Three-index conditions on a few orbitals: triplet RhF, (12e, 8o)

The bond length is set to 1.90 Å. H is the Coulomb Hamiltonian of 12 electrons in the 8 natural orbitals of a ³B₁ CASSCF/def2-SVP (core potential on Rh) solution, with 7 inner orbitals (5 a₁, 1 b₁, 1 b₂) kept full. This finite model is defined by its integrals in double precision, and its lower bounds say nothing about the continuum.

Orbitals (C2v labels; main atomic weights; outer means beyond the valence shells):
1 (b₂), 2 (b₁): F 2pπ
3 (a₁): σ on F; F 2p 81%
4 (b₂): Rh 4dπ
5 (a₂): Rh 4dδ
6 (b₁): Rh 4dπ
7 (a₁): Rh 4d
8 (a₁): partly outer σ

The determinant Φ with occupations |22222110⟩ and unpaired spins up lies at −209.0569 hartree. E is H's lowest triplet eigenvalue, in millihartree (mEh) from there, and −E will be called the correlation energy. On which orbitals must T1 and T2′ be imposed to mend the DQG lower bound?

Energy bounds are rounded outwards (lower ones down, upper ones up). The gaps and percentages that follow come from the printed numbers.

⟨H⟩ is linear in the one- and two-electron density matrices (the moments), so its minimum under conditions that every state obeys is a lower bound, here certified in interval arithmetic. The minimizing moments are called the optimum. With annihilators a, occupations n = a†a and their total N, ⟨B†B⟩ ≥ 0 for any linear combination B of monomials aa (D), a†a† (Q) or a†a (G). For aaa (T1) or a†aa (T2), the three-electron terms cancel in ⟨B†B + BB†⟩ ≥ 0. T2′ is ⟨B†B + CC†⟩ ≥ 0, where C is of type a†aa and B adds single annihilators to it. With S_z = S = 1, the sum rules are ⟨X(N↑ − 7)⟩ = ⟨X(N↓ − 5)⟩ = ⟨XS₊⟩ = 0 for X = 1 or a†a.

Full CI (96 ³B₁ functions) gives a state Ψ with the leading weights |22222110⟩ 0.888, |22211220⟩ 0.102, |22022112⟩ 0.0060, |21122211⟩ 0.0012, |22022121⟩ 0.00080, |22011222⟩ 0.00070 and occupations 2.000, 1.998, 1.983, 1.897, 1.897, 1.105, 1.104, 0.017. Ψ proves E ≤ −24.6547 and is numerically exact, so a lower bound's gap to that is its own slack. DQG gives E ≥ −25.110 in 0.9 s, a gap of 0.4553 mEh, or 1.8% of the correlation energy.

Restricted to k orbitals, T1 and T2′ are matrices with one row for each operator, or C(2k,3) + 2k C(2k,2) + 2k rows. The DQG optimum, with (uncertified) occupations 1.999, 1.998, 1.982, 1.892, 1.893, 1.108, 1.109, 0.017, violates them by over 10⁻⁵ on 4 of the 28 pairs, 27 of the 56 triples and 61 of the 70 quadruples of orbitals. An eigenvalue is the least value of a condition's mean square over B with coefficients of norm 1. Each line below adds the conditions on one of the most violated sets to DQG, or on all sets of a size at once, as separate matrices.
orbitals | rows | lowest eigenvalue | E ≥ | DQG gap closed
{5,8} | 32 | −0.0010 | −25.108 | 0.4%
{3,7} | 32 | −0.00099 | −25.105 | 1.1%
{5,7,8} | 116 | −0.0014 | −25.106 | 0.9%
{3,5,8} | 116 | −0.0012 | −25.106 | 0.9%
{3,7,8} | 116 | −0.0011 | −25.081 | 6.4%
{3,5,7,8} | 288 | −0.0014 | −25.079 | 6.8%
{2,3,4,5} | 288 | −0.0014 | −25.105 | 1.1%
{4,5,7,8} | 288 | −0.0014 | −25.106 | 0.9%
{2,5,7,8} | 288 | −0.0014 | −25.104 | 1.3%
all pairs | 896 | – | −25.105 | 1.1%
all triples | 6496 | – | −25.065 | 9.9%

Now grow the best of those quadruples, 3 [σ on F], 5 [Rh 4dδ], 7 [Rh 4d] and 8 [partly outer σ], by adding each time the orbital that exposes the lowest eigenvalue. The DQG optimum violates T1 on the set. For B = a₈↑a₇↓a₃↓ (braces are anticommutators), {B†, B} = n₃↓n₇↓n₈↑ + (1−n₃↓)(1−n₇↓)(1−n₈↑) = 1 − n₃↓ − n₇↓ − n₈↑ + n₃↓n₇↓ + n₃↓n₈↑ + n₇↓n₈↑ has the mean 0.0006 in Ψ, but −0.0009 in that optimum.
The DQG optimum violates T2′ on the set. For B = a†₅↓a₈↑a₃↓, {B†, B} = n₃↓(1−n₅↓)n₈↑ + (1−n₃↓)n₅↓(1−n₈↑) = n₅↓ − n₃↓n₅↓ + n₃↓n₈↑ − n₅↓n₈↑ has the mean 0.0009 in Ψ, but −0.0011 in that optimum. With 288 rows on {3,5,7,8} (1.8 s), E ≥ −25.079: 6.8% of the DQG gap is closed.

Adding orbital 1, 2, 4 or 6 would expose an eigenvalue of −0.00009, −0.00061, −0.00064 or −0.00026, so 4 [Rh 4dπ] is next. The previous optimum violates T1 on the enlarged set. Take B₁ = a₈↓a₄↓a₃↓ and B₂ = a₇↓a₄↓a₃↓.
rounded mean of | Ψ | optimum
{B₁†, B₁} = n₃↓n₄↓n₈↓ + (1−n₃↓)(1−n₄↓)(1−n₈↓) = 1 − n₃↓ − n₄↓ − n₈↓ + n₃↓n₄↓ + n₃↓n₈↓ + n₄↓n₈↓ | 0.0002 | 0.0006
{B₂†, B₂} = n₃↓n₄↓n₇↓ + (1−n₃↓)(1−n₄↓)(1−n₇↓) | 0.0001 | 0.0001
{B₁†, B₂} = [n₃↓n₄↓ − (1−n₃↓)(1−n₄↓)]a†₈↓a₇↓ = −(1 − n₃↓ − n₄↓)a†₈↓a₇↓ | 0.0000 | −0.0007
In the last column the cross term's size exceeds the Cauchy–Schwarz limit √(0.0006×0.0001) = 0.0002. For B = B₁ + B₂, ⟨B†B + BB†⟩ = 0.0006 + 0.0001 − 2×0.0007 = −0.0007, against 0.0003 in Ψ.
The previous optimum violates T2′ on the enlarged set. Take B₁ = a†₃↑a₄↓a₃↓, B₂ = a†₈↑a₈↓a₄↓ and B₃ = a†₈↑a₇↓a₄↓.
rounded mean of | Ψ | optimum
{B₁†, B₁} = (1−n₃↑)n₃↓n₄↓ + n₃↑(1−n₃↓)(1−n₄↓) = n₃↑ − n₃↑n₃↓ − n₃↑n₄↓ + n₃↓n₄↓ | 0.00079 | 0.00108
{B₂†, B₂} = n₄↓(1−n₈↑)n₈↓ + (1−n₄↓)n₈↑(1−n₈↓) | 0.00059 | 0.00092
{B₃†, B₃} = n₄↓n₇↓(1−n₈↑) + (1−n₄↓)(1−n₇↓)n₈↑ | 0.00030 | 0.00047
{B₁†, B₂} = −[n₄↓ + (1−n₄↓)]a†₃↓a†₈↑a₈↓a₃↑ = −a†₃↓a†₈↑a₈↓a₃↑ | 0.00064 | 0.00066
{B₁†, B₃} = −[n₄↓ + (1−n₄↓)]a†₃↓a†₈↑a₇↓a₃↑ = −a†₃↓a†₈↑a₇↓a₃↑ | 0.00034 | 0.00062
{B₂†, B₃} = [n₄↓(1−n₈↑) − (1−n₄↓)n₈↑]a†₈↓a₇↓ = (n₄↓ − n₈↑)a†₈↓a₇↓ | 0.00028 | −0.00032
For B = B₁ − B₂ − B₃, the last column gives ⟨B†B + BB†⟩ = 0.00108 + 0.00092 + 0.00047 − 2×0.00066 − 2×0.00062 − 2×0.00032 = −0.00073, against 0.00028 in Ψ. With 580 rows on {3,4,5,7,8} (2.1 s), E ≥ −25.060: 11% of the DQG gap is closed.

Adding orbital 1, 2 or 6 would expose an eigenvalue of −0.00013, −0.00076 or −0.0017, so 6 [Rh 4dπ] is next. The previous optimum violates T1 on the enlarged set. Take B₁ = a₅↓a₄↓a₃↓, B₂ = a₇↓a₆↓a₃↓ and B₃ = a₈↓a₆↓a₃↓.
rounded mean of | Ψ | optimum
{B₁†, B₁} = n₃↓n₄↓n₅↓ + (1−n₃↓)(1−n₄↓)(1−n₅↓) = 1 − n₃↓ − n₄↓ − n₅↓ + n₃↓n₄↓ + n₃↓n₅↓ + n₄↓n₅↓ | 0.8895 | 0.8849
{B₂†, B₂} = n₃↓n₆↓n₇↓ + (1−n₃↓)(1−n₆↓)(1−n₇↓) | 0.1087 | 0.1116
{B₃†, B₃} = n₃↓n₆↓n₈↓ + (1−n₃↓)(1−n₆↓)(1−n₈↓) | 0.0009 | 0.0014
{B₁†, B₂} = [n₃↓ + (1−n₃↓)]a†₄↓a†₅↓a₇↓a₆↓ = a†₄↓a†₅↓a₇↓a₆↓ | 0.3036 | 0.3057
{B₁†, B₃} = [n₃↓ + (1−n₃↓)]a†₄↓a†₅↓a₈↓a₆↓ = a†₄↓a†₅↓a₈↓a₆↓ | −0.0003 | 0.0024
{B₂†, B₃} = [n₃↓n₆↓ − (1−n₃↓)(1−n₆↓)]a†₇↓a₈↓ = −(1 − n₃↓ − n₆↓)a†₇↓a₈↓ | −0.0020 | −0.0031
For B = B₁ − 3B₂ − 5B₃, the last column gives ⟨B†B + BB†⟩ = 0.8849 + 9×0.1116 + 25×0.0014 − 6×0.3057 − 10×0.0024 − 30×0.0031 = −0.0269, against 0.0117 in Ψ.
The previous optimum violates T2′ on the enlarged set. Take B₁ = a†₅↓a₈↓a₇↓, B₂ = a†₆↓a₈↓a₄↓ and B₃ = a†₆↓a₇↓a₄↓.
rounded mean of | Ψ | optimum
{B₁†, B₁} = (1−n₅↓)n₇↓n₈↓ + n₅↓(1−n₇↓)(1−n₈↓) = n₅↓ − n₅↓n₇↓ − n₅↓n₈↓ + n₇↓n₈↓ | 0.8894 | 0.8850
{B₂†, B₂} = n₄↓(1−n₆↓)n₈↓ + (1−n₄↓)n₆↓(1−n₈↓) | 0.1088 | 0.1113
{B₃†, B₃} = n₄↓(1−n₆↓)n₇↓ + (1−n₄↓)n₆↓(1−n₇↓) | 0.0009 | 0.0015
{B₁†, B₂} = [n₈↓ + (1−n₈↓)]a†₆↓a†₇↓a₅↓a₄↓ = a†₆↓a†₇↓a₅↓a₄↓ | 0.3036 | 0.3057
{B₁†, B₃} = −[n₇↓ + (1−n₇↓)]a†₆↓a†₈↓a₅↓a₄↓ = −a†₆↓a†₈↓a₅↓a₄↓ | 0.0003 | −0.0024
{B₂†, B₃} = [n₄↓(1−n₆↓) − (1−n₄↓)n₆↓]a†₈↓a₇↓ = (n₄↓ − n₆↓)a†₈↓a₇↓ | 0.0020 | 0.0030
For B = B₁ − 3B₂ + 5B₃, the last column gives ⟨B†B + BB†⟩ = 0.8850 + 9×0.1113 + 25×0.0015 − 6×0.3057 − 10×0.0024 − 30×0.0030 = −0.0240, against 0.0125 in Ψ. With 1,024 rows on {3,4,5,6,7,8} (2.7 s), E ≥ −24.915: 43% of the DQG gap is closed.

Adding orbital 1 or 2 would expose an eigenvalue of −0.00020 or −0.0015, so 2 [F 2pπ] is next. With 1,652 rows on {2,3,4,5,6,7,8} (7.4 s), E ≥ −24.7691: 75% of the DQG gap is closed.

Orbital 1 [F 2pπ] comes last. With 2,496 rows on {1,2,3,4,5,6,7,8} (17 s), E ≥ −24.6571: 99.5% of the DQG gap is closed, and 0.0024 mEh (0.0097% of the correlation energy) is left.

So 7 of the 8 orbitals, with 66% of the rows, bring 75% of what all 8 gain.